Freezing one spin at a time: a lower bound for an acyclic C₁₄H₁₆ dication in the Hubbard model

The neutral parent is C₁₄H₁₆, with the SMILES [CH2]C(=C)C(=CC=C(C=C)C=C)C([CH2])=C. Its 14 carbons, numbered in that order, have one π orbital each, and the 13 bonds are 1–2–3, 4–5–6–7–8–9, 10–11, 12–13, 2–4, 4–12, 7–10 and 12–14. The Hamiltonian is H = −t Σ hᵢⱼ + U Σ nᵢ↑nᵢ↓, where hᵢⱼ = Σσ (c†ᵢσ cⱼσ + h.c.) hops along a bond. Here t = 1 and U = 3, so energies are in units of t.

We bound E₀, the lowest energy of this finite lattice model with 12 π electrons, from below using only 14×14 matrices.

Bounds are rounded outwards (lower ones down, upper ones up), unless marked “about”. Gaps and percentages come from the printed numbers.

The Hückel levels are ±2.216, ±1.949, ±1.414, ±1.096, ±1, ±0.299 and 0 (twice), so 12 free electrons close a shell below a gap of 0.299. Minimizing the one-body part and the interaction separately gives about −15.95. From above, the best determinant found, which breaks spin symmetry with |n↑ − n↓| up to 0.78, gives −8.958 and a matrix-product state of bond dimension 200 gives E₀ ≤ −10.346, a correlation energy of 1.388.

Every multiplet has a state with six electrons of each spin. Write H = H↑ + H↓, where H↑ has the up spins' one-body terms and half of the interaction. The down electrons don't move in H↑ (a Falicov–Kimball model), so its minimum is found by freezing them on six atoms, raising those by 1.5, and filling the lowest six levels. H↓ has the same minimum. There are 3,003 patterns, in 569 symmetry classes, and all were bounded in interval arithmetic in 0.07 s. These are the lowest eight and the highest two. A bond is cut if just one of its ends holds a frozen electron.

frozen on | equivalent patterns | bonds cut | moving electrons there | energy ≥
{1, 3, 4, 6, 13, 14} | 1 | 9 | 0.90 | −5.9782
{1, 3, 4, 8, 13, 14} | 2 | 9 | 0.91 | −5.9330
{1, 3, 9, 11, 13, 14} | 1 | 6 | 0.85 | −5.9251
{1, 3, 6, 8, 13, 14} | 2 | 8 | 0.89 | −5.9221
{1, 3, 4, 9, 13, 14} | 2 | 8 | 0.90 | −5.9058
{1, 3, 9, 10, 13, 14} | 2 | 7 | 0.90 | −5.8777
{1, 3, 8, 10, 13, 14} | 1 | 8 | 0.92 | −5.8741
{1, 3, 6, 9, 13, 14} | 2 | 7 | 0.91 | −5.8497
{2, 4, 5, 6, 7, 8} | 4 | 5 | not unique | −4.5824
{2, 4, 5, 6, 7, 12} | 1 | 6 | not unique | −4.5445

With {1, 3, 4, 6, 13, 14} frozen, the filled levels are −1.874, −1.537, −1, −0.851, −0.656 and −0.060, and the next is 1.000. Before rounding, the filled levels add up to the table's first energy, so E₀ ≥ 2×(−5.9782) = −11.9564. That closes 71% of the distance from −15.95 to the upper bound and leaves 116% of the correlation energy.

Nothing yet makes the frozen and the moving electrons share one density, as the two spins do at Sᶻ = 0 in any multiplet. Adding Σ wᵢ(nᵢ↑ − nᵢ↓) to H↑ and subtracting it from H↓ leaves H unchanged, and keeps the halves mirror images. A moving electron now pays wᵢ and a frozen one −wᵢ. The table gives mean densities per spin and atom for the pattern above, each rounded on its own, and tuned values of w, with w₁ = 0.

equivalent atoms | frozen | moving | trial state | w
1, 3, 13, 14 | 1 | 0.11 | 0.46 | 0
2, 12 | 0 | 0.71 | 0.45 | 0.2
4 | 1 | 0.23 | 0.36 | 0.13
5 | 0 | 0.76 | 0.42 | 0.13
6 | 1 | 0.21 | 0.41 | 0.11
7 | 0 | 0.66 | 0.37 | 0.15
8, 10 | 0 | 0.49 | 0.44 | 0.17
9, 11 | 0 | 0.63 | 0.42 | 0.08

lowest patterns now | bonds cut | filled levels' sum ≥ | Σw over the pattern | energy ≥
{1, 2, 8, 10, 12, 13} | 8 | −4.7235 | 0.74 | −5.4635
{1, 2, 5, 8, 10, 13} | 9 | −4.7932 | 0.67 | −5.4632
{1, 3, 4, 8, 9, 10} | 8 | −4.9125 | 0.55 | −5.4625
{1, 2, 5, 8, 12, 13} | 8 | −4.7606 | 0.7 | −5.4606
{1, 4, 6, 8, 9, 10} | 9 | −4.8006 | 0.66 | −5.4606
{1, 3, 6, 8, 9, 10} | 7 | −4.9304 | 0.53 | −5.4604

So E₀ ≥ 2×(−5.4635) = −10.9270, and the gap shrinks by 64%, to 42% of the correlation energy. For other U and electron numbers N the same steps give:

U | N | a lowest pattern at w = 0 | bonds cut | E₀ ≥ | with tuned w | E₀ ≤ (determinant)
−4 | 12 | {2, 5, 7, 9, 11, 12} | 13 | −32.591 | −32.168 | −30.012
0.5 | 12 | {1, 3, 4, 6, 13, 14} | 9 | −15.025 | −14.702 | −14.579
2 | 12 | {1, 3, 4, 6, 13, 14} | 9 | −12.962 | −12.086 | −10.841
4 | 12 | {1, 3, 4, 6, 13, 14} | 9 | −11.150 | −10.102 | −7.643
8 | 12 | {1, 3, 9, 11, 13, 14} | 6 | −9.524 | −8.315 | −5.263
16 | 12 | {1, 3, 9, 11, 13, 14} | 6 | −8.459 | −7.354 | −4.348
3 | 10 | {1, 3, 9, 13, 14} | 5 | −13.048 | −11.626 | −9.884
3 | 14 | {1, 3, 4, 6, 8, 10, 12} | 12 | −9.642 | −9.642 | −7.558